The first heavy-hole miniband of a Ge/SiGe superlattice with three layers in 10 nm

At zero in-plane momentum, a heavy hole's envelope u(z) has H = −(d/dz) p (d/dz) + V, with p = (38.1/m) meV nm² for a relative mass m. These model layers repeat without end:

layer | material | d (nm) | V (meV) | m
1 | Si0.3Ge0.7 | 2 | 210 | 0.22
2 | Ge | 6 | 0 | 0.2
3 | Si0.15Ge0.85 | 2 | 100 | 0.21

Enclose miniband 1 for all Bloch vectors, in meV.

All bounds are rounded outwards (lower ones down, upper ones up). Widths, gaps and percentages come from the printed bounds.

A free (Neumann) cut lets u jump, so it can only lower the levels. A hard (Dirichlet) one forces u = 0, and can only raise them. Neither leaves any dependence on the Bloch vector. Cutting all three interfaces leaves boxes with levels V + p(jπ/d)², from j = 0 if free and j = 1 if hard. Here p ≈ 173, 190.5, 181.4 and pπ²/d² ≈ 427, 52.2, 448. Rounded outwards, the free levels start 0, 52 and the hard ones 53, 209.

Each level is certified by a count. A layer's solution with end values u and w gives ⟨H − E⟩ = a(u² + w²) − 2buw, where q = √(|E − V|/p), a = pq cot qd and b = pq/sin qd (hyperbolic if E < V). Adding these forms gives an exact Schur complement, a cyclic matrix in which neighbouring interfaces couple by −b (the last by +b if u is antiperiodic). So the levels below E number Σ ⌊qd/π⌋, over layers with E > V, plus that matrix's negative pivots (Wittrick–Williams).

By Floquet theory the bottom of miniband 1 is the first periodic level. At E = 25.3, with p and q unrounded in the later columns:

layer | E − V | q | qd | a | b
1 | −184.7 | 1.0327 | 2.065 | 184.69 | 46.08
2 | 25.3 | 0.3644 | 2.187 | −49.12 | 85.04
3 | −74.7 | 0.6417 | 1.283 | 135.78 | 69.89

From the interface before layer 1, the diagonal is 320.47, 135.57, 86.66 and the corner entry −69.89. These rounded entries have pivots 320, 129, 1.3, of the same signs as the exact ones, so the count is 0 + 0 = 0 and the bottom is above 25.3.

The top of miniband 1 is the first antiperiodic level. At E = 27.2:

layer | E − V | q | qd | a | b
1 | −182.8 | 1.0274 | 2.055 | 183.86 | 46.35
2 | 27.2 | 0.3779 | 2.267 | −60.19 | 93.83
3 | −72.8 | 0.6335 | 1.267 | 134.74 | 70.33

From the interface before layer 1, the diagonal is 318.60, 123.67, 74.55 and the corner entry 70.33. These rounded entries have pivots 319, 117, −0.74, of the same signs as the exact ones, so the count is 0 + 1 = 1 and the top is below 27.2.

Bisecting on the same count gives the levels for each choice of cut:

cut at | bottom ≥ | top ≤ | excess over the last row's width | time
every interface | 0 | 53 | 2878% | –
middle of layer 1 only | 24.66 | 27.82 | 78% | 47 ms on average
middle of layer 2 only | 23.7 | 87.7 | 3496% | –
middle of layer 3 only | 21.94 | 30.05 | 356% | –
no cut | 25.38 | 27.16 | – | 29 ms

The free cut in layer 1 loses about 0.72 at the bottom. Adding γu² just after it and subtracting γu² just before it changes nothing in the uncut crystal, but makes the bound 25.18 at γ = 45, 25.38 at γ = 90 and 3.70 at γ = 180 meV nm. These γ are chosen from the uncut crystal's edge state, as about half, once and twice its p(du/dz)/u ≈ 90.3 there.

With no cut, the bottom is also at most 25.39 and the top at least 27.15, so the width lies in [1.76, 1.78]. Miniband 2 starts in [93.13, 93.14], so the gap above lies in [65.97, 65.99].